Cutting a sawtooth ring of 7 triangles into fragments: lower bounds in the attractive Hubbard model

The 14 sites have one orbital each, and the 21 bonds are 1–2–…–7, 1–7, 1–8, 1–9, 2–8, 2–10, 3–10, 3–11, 4–11, 4–12, 5–12, 5–13, 6–13, 6–14, 7–9 and 7–14. The Hamiltonian is H = −t Σ hᵢⱼ + U Σ nᵢ↑nᵢ↓, where hᵢⱼ = Σσ (c†ᵢσ cⱼσ + h.c.) hops along a bond. Here t = −1 and U = −6, so energies are in units of |t|.

We bound E₀, the lowest energy of this finite lattice model with 14 electrons, using interacting pieces of at most five sites.

Bounds are rounded outwards (lower ones down, upper ones up). Gaps and percentages come from the printed numbers.

From above, the best determinant found gives −47.520 and a matrix-product state of bond dimension 200 gives E₀ ≤ −50.123, with a hopping energy of −14.8. For a lower bound, put xᵢ = nᵢ − 1 and qᵢ = xᵢ²/2. Since Σxᵢ = 0, the on-site terms equal −6Σqᵢ, and any multiple μΣxᵢ can be subtracted. If H is cut into pieces, E₀ is at least the sum of their lowest eigenvalues, each taken over all electron numbers N and spins S (Anderson's bound).

Start with the stars (a site and its neighbours). A piece that lies inside a larger one is dropped. Each term is shared equally among those of the seven pieces that contain it. Here μ = −0.6. Like pieces share a row.

piece | how many | N, S | energy ≥
0.5(h₁₂ + h₁₈ + h₂₃ + h₂₈ + h₂,₁₀ + h₃,₁₀) − 2(q₁ + q₂ + q₃) − 3(q₈ + q₁₀) + 0.2(x₁ + x₂ + x₃) + 0.3(x₈ + x₁₀) | 7 | 2, 0 | −7.558

So E₀ ≥ −7×7.558 = −52.906. The pieces' ground states disagree: ⟨h₁₈⟩ is −0.46 in {1, 2, 7, 8, 9} but 0.07 in {1, 2, 3, 8, 10} (the symmetry-averaged trial state has −0.79), and ⟨q₁⟩ is 0.406 in {1, 2, 7, 8, 9} but 0.462 in {1, 6, 7, 9, 14} (the trial state has 0.405). Moving a little of a term to the piece where it contributes the higher energy raises the sum.

The next table tunes the shares, then adds a free-electron piece that spans the whole graph (its minimum is −Σ|one-electron levels|), and then lets overlapping pieces trade terms Sᵢ·Sⱼ, xᵢxⱼ and longer hops that cancel in the sum. Each entry has its own tuned μ.

pieces | how many | sites in each | equal | tuned | free piece | trades | gap/hopping energy | seconds
bonds | 21 | 2 | −68.08 | −67.96 | −59.76 | −59.76 | 65% | 0.2
stars | 7 | 5 | −52.04 | −50.80 | −50.80 | −50.68 | 3.8% | 0.5
connected triples | 35 | 3 | −58.65 | −53.59 | −53.59 | −53.46 | 23% | 0.5
triangles | 7 | 3 | −53.63 | −53.63 | −53.60 | −53.60 | 23% | 0.1
connected sets of four | 56 | 4 | −57.40 | −52.14 | −52.14 | −51.95 | 12% | 1.7

For the stars, the three steps remove 65%, 0% and 6% of the equal shares' gap.

Here is a whole certificate on the stars, with the shares from the column “trades” rounded. Here μ = −0.35. Copies are images under the symmetries of H. A piece's slack is its mean in the symmetry-averaged trial state less its bound.

piece | copies | N, S | energy ≥ | slack
0.49(h₁₂ + h₂₃) + 0.01h₁₃ + 0.38(h₁₈ + h₃,₁₀) + 0.62(h₂₈ + h₂,₁₀) + 0.05(q₁ + q₃) − 6.1q₂ − 3(q₈ + q₁₀) + 0.1(x₁ + x₃) + 0.17(x₂ + x₈ + x₁₀) − 1.35(S₁·S₈ + S₃·S₁₀) + 1.35(S₂·S₈ + S₂·S₁₀) | 7 | 4, 0 | −7.227 | 0.086
0.02(h₁₂ + h₁₇ + h₂₃ + h₃₄ + h₄₅ + h₅₆ + h₆₇) − 0.01(h₁₃ + h₁₆ + h₂₄ + h₂₇ + h₃₅ + h₄₆ + h₅₇) − 0.02(x₁ + x₂ + x₃ + x₄ + x₅ + x₆ + x₇) + 0.01(x₈ + x₉ + x₁₀ + x₁₁ + x₁₂ + x₁₃ + x₁₄) | 1 | free | −0.248 | 0.109

So E₀ ≥ −7×7.227 − 0.248 = −50.837. The slacks of all copies add up to 0.711, which is this certificate's gap up to rounding, and 85% of that lies in the piece on {1, 2, 3, 8, 10} and its images. The best entry in the table of all the cuts gives −50.68 ≤ E₀ ≤ −50.123.